One electron on the bare nuclei of C₂HCl₂FO (SMILES O=C(F)C(Cl)Cl)

The 7 nuclei of C₂HCl₂FO are fixed by this idealized Z-matrix, in bohr and degrees:
O1
C2 O1 2.3
F3 C2 2.55 O1 116
C4 C2 2.85 O1 125 F3 180
Cl5 C4 3.35 C2 109 O1 125
Cl6 C4 3.35 C2 109 O1 −115
H7 C4 2.05 C2 110 O1 5
One nonrelativistic electron in ℝ³ has H = −½Δ − Σ Zᵢ/rᵢ in atomic units. We enclose the deepest levels of this ion, C₂HCl₂FO⁶³⁺.

Bounds are rounded outwards (lower ones down, upper ones up). Percentages come from the printed numbers.

Near a nucleus Z, the other 6 attract by Φ + U₁ + U₂ + …, where the multipole Uₗ has the angular mean square (Mₗrˡ)²/(2l+1), so M₁ is the field. Its 1s level should be near e = −Z²/2 − Φ. Distances are shown rounded, but all sums use them unrounded.
F3: Φ = 8/4.12 + 6/2.55 + 6/4.66 + 17/5.81 + 17/5.99 + 1/6.34 ≈ 11.512, so e ≈ −52.012. The fields, 0.92 from C2, 0.50 from Cl5, 0.47 from Cl6, 0.47 from O1 and 2 more, combine to M₁ = 2.19; M₂ = 0.468 and M₃ = 0.145.
Cl5: Φ = 8/6.94 + 6/5.06 + 9/5.81 + 6/3.35 + 17/5.49 + 1/4.47 ≈ 9.004, so e ≈ −153.504. The fields, 0.56 from Cl6, 0.53 from C4, 0.27 from F3, 0.23 from C2 and 2 more, combine to M₁ = 1.59; M₂ = 0.275 and M₃ = 0.054.
Cl6: Φ = 8/6.80 + 6/5.06 + 9/5.99 + 6/3.35 + 17/5.49 + 1/4.47 ≈ 8.979, so e ≈ −153.479. The fields, 0.56 from Cl5, 0.53 from C4, 0.25 from F3, 0.23 from C2 and 2 more, combine to M₁ = 1.58; M₂ = 0.276 and M₃ = 0.054.

Cutting space into disjoint balls and their exterior, with Neumann conditions, lowers every level. For a nucleus alone in a ball of radius d, the slopes of hydrogen's regular s and p solutions at Zd give floors, in units of Z²: Cl (d = 0.9) has its first two levels above −0.501×289 and −0.126×289; F (d = 1.1) has its first two levels above −0.501×81 and −0.142×81; O (d = 0.6) has no level under −0.509×64; C (d = 0.7) has no level under −0.522×36; H (d = 0.5) has no level under −3.056. In Cl5's ball the others attract by at most Σ Z/(distance − 0.9) ≈ 8/6.04 + 6/4.16 + 9/4.91 + 6/2.45 + 17/4.59 + 1/3.57, which rounds up to 11.1. The exterior's potential is harmonic, so it is lowest on some ball's surface. For each ball, here are that attraction, the floors under its first two levels, and the floor under the potential on its surface.
ball | others | first | second | surface
O1 | 13.3 | −45.9 | – | −26.7
C2, C4 | 20.8 | −39.6 | – | −29.4
F3 | 15.8 | −56.4 | −27.4 | −24.0
Cl5, Cl6 | 11.1 | −155.9 | −47.6 | −30.0
H7 | 17.5 | −20.6 | – | −19.5
So at most 3 levels lie under ρ = −47.6, set by Cl5's second level, and the ground energy is at least −155.9, against −2048 for the united atom. The balls tried give no ρ a full hartree above the 1s levels of C and O, so those aren't enclosed.

With that count, Temple's lower bound lies about σ²/(−47.6 − e) under the energy of a trial function with variance σ². A plain 1s has σ² ≈ M₁²/Z² + 9M₂²/2Z⁴ + 45M₃²/Z⁶. The factor 1 + Σ Uₗ(1/(lZ²) + r/((l+1)Z)), over l ≤ L, cancels those multipoles and gains about 9M₁²/4Z⁴ + 15M₂²/2Z⁶ + 525M₃²/8Z⁸.
F3: σ² ≈ 2.19²/81 + 0.468²/1458 + 0.145²/11810 ≈ 0.059, and with every remainder bounded it is at most 0.060, costing 0.060/4.41 = 0.014. Polarizing gains 0.0016 + 3.1×10⁻⁶ + 3.2×10⁻⁸, and leaves σ² ≤ 0.00024, 2.3×10⁻⁵, 2.1×10⁻⁵ for L = 1, 2, 3.
Cl5: σ² ≈ 1.59²/289 + 0.275²/18560 + 0.054²/536390 ≈ 0.0088, and with every remainder bounded it is at most 0.0088, costing 0.0088/106 = 8.3×10⁻⁵. Polarizing gains 6.8×10⁻⁵ + 2.3×10⁻⁸ + 2.7×10⁻¹¹, and leaves σ² ≤ 4.6×10⁻⁶, 4.0×10⁻⁸, 3.3×10⁻⁸ for L = 1, 2, 3.
Cl6: σ² ≈ 1.58²/289 + 0.276²/18560 + 0.054²/536390 ≈ 0.0086, and with every remainder bounded it is at most 0.0087, costing 0.0087/106 = 8.2×10⁻⁵. Polarizing gains 6.7×10⁻⁵ + 2.4×10⁻⁸ + 2.7×10⁻¹¹, and leaves σ² ≤ 4.7×10⁻⁶, 4.0×10⁻⁸, 3.3×10⁻⁸ for L = 1, 2, 3.

Lehmann's method treats the 3 functions together: if (H−λ)(H−ρ) is negative on the span of m of them, m levels lie between λ and ρ. Terms between sites are bounded by Cauchy–Schwarz. This and Ritz's upper bounds take 0.3 s of interval arithmetic. The table has each level's enclosure without polarization, its widths before rounding as L grows, and the best enclosure.
level | near | L=0 | widths at L=1, 2, 3 | best | width/Φ
1 | Cl5 | [−153.503967, −153.503883] | 4×10⁻⁸, 3×10⁻¹⁰, 3×10⁻¹⁰ | [−153.503951726, −153.503951725] | 1×10⁻⁸%
2 | Cl6 | [−153.479361, −153.479277] | 4×10⁻⁸, 3×10⁻¹⁰, 3×10⁻¹⁰ | [−153.479345467, −153.479345466] | 1×10⁻⁸%
3 | F3 | [−52.026, −52.011] | 5×10⁻⁵, 5×10⁻⁶, 4×10⁻⁶ | [−52.013321, −52.013316] | 4×10⁻⁵%

The Cl levels spread over at least 0.0246, from Cl5 up to Cl6. To more digits F3's e is in [−52.0116693, −52.0116692], so level 3 lies between 0.00164 and 0.00166 below it. The balls' −155.9 was 1.6% too low.